A donor with mass ratio 0.25 in a magnetic field of 4, m = −1: finding a lower bound with a short, complete proof

An electron moves at distance r from a charge 1 fixed at the origin, and at distance ρ from the z axis. Its mass is 0.25 along z and 1 across, so throughout, the z terms of ∇² and of products of gradients are divided by 0.25. A magnetic field of strength 4 is parallel to z. In the symmetric gauge, and with spin left out, it adds 4²/8 times the squared distance from the axis, and 4/2 times the angular momentum about it. E is the lowest level with angular momentum −1 about the z axis. In the crystal's effective atomic units
  H = −∇²/2 + V, with V = −1/r − 2 + 2ρ².
A large variational calculation gives E ≈ 1.43102 (computed), and the continuum for this symmetry starts at 2. The task is to prove a lower bound without a basis set, and to find an upper bound.

The configurations are 0 ≤ ρ ≤ r. The lowest state is unique and has no nodes beyond those that its symmetry forces, so it is χ times a function of r and ρ, where χ = x − iy. As ∇²χ = 0, ∇²(χf) = χΔf, where Δf = ∇²f + 2∇χ·∇f/χ. Then
  |∇r|² = 4 − 3ρ²/r², |∇ρ|² = 1, ∇r·∇ρ = ρ/r, Δr = 4/r + 3ρ²/r³, Δρ = 3/ρ.

The local energy of φ = χ exp(−S) is
  W = Hφ/φ = V + ΔS/2 − |∇S|²/2.
For any state ψ of this form, integration by parts gives ⟨ψ|H − W|ψ⟩ = ∫|∇ψ − ψ∇φ/φ|²/2 ≥ 0, so E ≥ inf W (Barta's inequality). Here S must be finite inside the region. It may have cusps, but no kink across a surface, which would add a delta function to W. To be checked by hand, the proof must be short, so allow at most 15 terms in the numerator of W minus a constant, as one fraction in r and ρ. Limits are for ε → 0⁺. Proved bounds are rounded outwards.

A beam search adds simple terms to S one at a time, within that limit, with constants sized from the variational calculation. At each step it keeps up to three forms of S, judged by their gap to the computed E and the length of the numerator, and in all it tries about 35. The steps below retrace the winning form, and show in hindsight that all but the last fall short of the final bound. Each new term is compared with others that are picked afterwards, from those that do clearly worse, or from the best few of those that are too long for the search.

Start with S = αr, for which
  W = (2α − 1)/r + 3αρ²/(2r³) − 2α² − 2 + 3α²ρ²/(2r²) + 2ρ².
A search over simple configurations finds one that bounds inf W from above.
  At r = 1/ε, ρ = 0 (far away, along the axis), W tends to W₁ = −2α² − 2.
So inf W ≤ W₁ = −2 − 2α². Whatever the coefficients, that is at most −2.

Some candidates for a term βf, with all the coefficients optimized (computed):
  f | terms in the numerator | best β | inf W
  ρ⁶/r⁵ | 13 | no gain (meaning under about 1% of what is left to gain)
  r²ρ²/(2 + r²) | 29 | 0.96 | −1.7
  r/(0.5 + ρ²) | 24 | no gain
  ln(2 + ρ) | 15 | 4.2 | 0.1
  ln(2 + ρ²) | 13 | 2.4 | 0.7
  ρ² | 6 | 0.93 | 1.2
The winning form has f = ρ², for which Δf = 8, so that S = αr + βρ².
The optimum has α ≈ 0.500 and β ≈ 0.928, and gives inf W ≈ 1.21. To leave room to round the coefficients, aim for E ≥ 1.2.

Round the coefficients to fractions one at a time, optimizing the rest again. Repeat with larger denominators, and keep the shortest proof found. With S = r/2 + 371ρ²/400,
  ∂S/∂r = 1/2
  ∂S/∂ρ = 371ρ/200
  ΔS = 2/r + 3ρ²/(2r³) + 371/50
Multiply W − 1.2 by D = 80000r³, which is positive, one part at a time:
  D(V − 1.2) = −80000r² − 256000r³ + 160000r³ρ²
  DΔS/2 = 80000r² + 60000ρ² + 296800r³
  D|∇S|²/2 = 10000r(4r² − 3ρ²) + 74200r²ρ² + 137641r³ρ²
    = 40000r³ − 30000rρ² + 74200r²ρ² + 137641r³ρ²
  N = D(W − 1.2) = 60000ρ² + 800r³ + 30000rρ² − 74200r²ρ² + 22359r³ρ²
W is lowest near r = 2, ρ = 0, so try simple squares, including some that are small there, along with factors that can't be negative in any configuration, and choose among them by linear programming:
  N = 100ρ²(148 + 223r)(2 − r)² + 800ρ² + 800r³ + 200r²ρ² + 59r³ρ²
In the final forms, every term is a product of squares and of factors that are nonnegative in the allowed ranges, so W ≥ 1.2 everywhere, and E ≥ 1.2.

For an upper bound, try ψ = χP exp(−S), with S = αr and P a polynomial. With the parameters optimized (computed), a constant polynomial gives 3.192. Add up to three more terms, one at a time, for as long as each closes at least 5% of the gap to the computed E and leaves the working short.
For the first of them, eight candidates are tried. The best, and a few of those that do clearly worse, would give:
  r²: 2.770
  r² − ρ²: 2.264
  r: 2.835
Keep r² − ρ².
The other seven are tried for the next term, and are listed in the same way:
  ρ²: 2.244
  r²: 2.244
  r³: 2.153
  r: 2.133
Keep r.
The other six are tried for the next term, and are listed in the same way:
  r³: 1.980
  ρ²: 1.965
  r⁴: 2.014
Keep ρ².

Take S = 5r/2 and P = 1 + 2(r² − ρ²) + 5r − 2ρ². By the variational principle E ≤ ⟨WP² + |∇P|²/2⟩/⟨P²⟩, where ⟨X⟩ is the mean of X with weight |χ|² exp(−2S). Here
  W = V + ΔS/2 − |∇S|²/2 = 4/r + 15ρ²/(4r³) − 29/2 + 75ρ²/(8r²) + 2ρ²
  P² = 1 + 10r + 29r² − 8ρ² + 20r³ − 40rρ² + 4r⁴ − 16r²ρ² + 16ρ⁴
  |∇P|²/2 = 50 − 75ρ²/(2r²) + 80r − 100ρ²/r + 32r² − 24ρ²
Averaged over directions with weight |χ|², ρ² → 4r²/5, ρ⁴ → 24r⁴/35 and ρ⁶ → 64r⁶/105. The radial integral has the weight r⁴, with r from 0 to ∞. Every integrand is then a polynomial times an exponential, and ∫rⁿ exp(−kr) = n!/kⁿ⁺¹.
With the exact means, ⟨P²⟩ ≈ 23.797 and ⟨WP² + |∇P|²/2⟩ ≈ 47.413, which proves E ≤ 1.993.

Together, 1.2 ≤ E ≤ 1.993, a window of 0.793. The continuum for this symmetry starts at 2, so the state is bound.